Ground-state bootstrap of coupled anharmonic modes

On the whole of ℝ², with ħ = 1, H = ½(p_x² + p_y²) + V and
  V = 2x² + 0.5x⁴ + 0.5y² + 0.25y⁴ − x + 0.25x²y² + 0.5x³.
Bound the ground energy E₀ on both sides.

Bounds, including derived ones, are rounded outwards (lower ones down, upper ones up). Widths, growth factors and percentages come from the printed numbers, and keep two significant digits.

The ground state is invariant under y → −y. The partial derivatives of V are
  V_x = 2x³ + 0.5xy² + 1.5x² + 4x − 1
  V_y = 0.5x²y + y³ + y
Stationarity, ⟨[H, O]⟩ = 0, gives
  O = xp_x: ⟨p_x²⟩ = 2⟨x⁴⟩ + 0.5⟨x²y²⟩ + 1.5⟨x³⟩ + 4⟨x²⟩ − ⟨x⟩
  O = yp_y: ⟨p_y²⟩ = 0.5⟨x²y²⟩ + ⟨y⁴⟩ + ⟨y²⟩
  O = p_x: 2⟨x³⟩ + 0.5⟨xy²⟩ + 1.5⟨x²⟩ + 4⟨x⟩ − 1 = 0
So E₀ = ⟨ε⟩, with ε = 1.5x⁴ + 0.75x²y² + 0.75y⁴ + 1.25x³ + 4x² + y² − 1.5x.

Every state has ⟨O†O⟩ ≥ 0, and the ground state also has ⟨O†[H, O]⟩ ≥ 0, as O cannot lower its energy. For O = ∂_x + W, with a polynomial W, these are ⟨P⟩ ≥ 0 and ⟨N⟩ ≥ 0, where
  P = xV_x + W² − W_x, N = ½V_xx − 2WV_x + 0.5|∇W|², and likewise in the other variables.

From below:
  O = ∂_x − 0.34 + 2.2x + 0.33x² + 0.03y²: P₁ = 2.1089x⁴ + 0.5198x²y² + 0.0009y⁴ + 2.952x³ + 0.132xy² + 8.6156x² − 0.0204y² − 3.156x − 2.0844
  O = ∂_y + 1.2y: P₂ = 0.5x²y² + y⁴ + 2.44y² − 1.2
  ε − 0.5P₁ − 0.5P₂ = 0.44555x⁴ + 0.2401x²y² + 0.24955y⁴ − 0.226x³ − 0.066xy² − 0.3078x² − 0.2098y² + 0.078x + 1.6422
This equals 1.55 + vᵀGv, where the positive pivots of G's Gaussian elimination show that it is a sum of squares:
  v = (y², x², x, 1), G = [0.24955, 0.12005, −0.033, −0.1049; 0.12005, 0.44555, −0.113, −0.17; −0.033, −0.113, 0.0322, 0.039; −0.1049, −0.17, 0.039, 0.0922], pivots ≈ 0.25, 0.39, 0.0035, 0.0047
Hence E₀ ≥ 1.55.

From above:
  O = ∂_x + 2.5x: N₃ = −10x⁴ − 2.5x²y² − 7.5x³ − 17x² + 0.25y² + 6.5x + 5.125
  O = ∂_y + 1.6y: N₄ = −1.6x²y² − 3.2y⁴ + 0.25x² − 1.7y² + 1.78
  −ε − 0.21N₃ − 0.35N₄ − 0.05V_x = 0.6x⁴ + 0.335x²y² + 0.37y⁴ + 0.225x³ − 0.025xy² − 0.5925x² − 0.4575y² − 0.065x − 1.64925
This equals −1.89 + vᵀGv:
  v = (y², x², x, 1), G = [0.37, 0.1675, −0.0125, −0.22875; 0.1675, 0.6, 0.1125, −0.32; −0.0125, 0.1125, 0.0475, −0.0325; −0.22875, −0.32, −0.0325, 0.24075], pivots ≈ 0.37, 0.52, 0.020, 0.0064
Hence E₀ ≤ 1.89.

Give weight 1 to x and y and weight 2 to each momentum. Both conditions, for all O up to a total weight, and stationarity, for products of two such O, form a semidefinite program in the moments. Its least and greatest ⟨H⟩ bound E₀, and its duals are checked exactly. The width between the bounds is relative to the zero-point energy, E₀ − min V ≈ 1.79.

constraints | free moments | lower | upper | width | seconds
⟨V⟩ with position moments only | 8 | −0.1168 | none | — | 0.02
weight 2, without ⟨O†[H, O]⟩ ≥ 0 | 7 | 1.56 | none | — | 0.03
weight 2 (8 operators) | 10 | 1.56 | 1.85 | 0.16 | 0.04
weight 3 (16 operators) | 20 | 1.67327 | 1.6796 | 0.0035 | 0.06
weight 4 (30 operators) | 30 | 1.6738767 | 1.673920 | 2.4×10⁻⁵ | 0.2
weight 5 (50 operators) | 48 | 1.67387811 | 1.67387814 | 1.7×10⁻⁸ | 0.8

Trial states give E₀ ≤ 1.67404 (Hartree product) and E₀ ≤ 1.67387812 (44 oscillator states a variable). The bootstrap's upper bound passes the first at weight 4.

With constraints left out at weight 3, each bound's distance from the opposite end of the best interval, [1.67387811, 1.67387812], grows by the factor in brackets:

restriction | lower | upper
momenta appear in no product | 1.6710 (×4.7) | 1.85 (×31)
⟨O†O⟩ only without momenta | 0.94 (×1200) | 1.82 (×26)
⟨O†[H, O]⟩ ≥ 0 only to weight 2, stationarity kept | 1.56 (×190) | 1.85 (×31)
no O of weight 3 acts on x | 1.629 (×74) | 1.745 (×12)
no O of weight 3 acts on y | 1.606 (×110) | 1.79 (×20)

The same constraints bound other means. The further columns are uncertified.

mean of | certified at weight 3 | a loose optimum at weight 2, without ⟨O†[H, O]⟩ ≥ 0 | Hartree product state
x | [0.12491, 0.12572] | 0.12 | 0.12
x² | [0.2239, 0.2251] | 0.24 | 0.22
y² | [0.3420, 0.3479] | 0.41 | 0.35
x²y² | [0.0750, 0.0804] | 0.095 | 0.078
x⁴ | [0.1425, 0.1463] | 0.067 | 0.14
p_x² | [1.2036, 1.2071] | 1.13 | 1.20

The covariance of x² and y² is in [−0.0034, 0.0039], which leaves its sign open. The variance of y is at least 0.342, so the dipole sum rule makes its polarizability at least 4 × 0.342² ≥ 0.467. A Gaussian with variances 0.21 and 0.34, centred at (0.12, 0), gives E₀ ≤ 1.68145, above the best upper bound by 0.42% of the zero-point energy.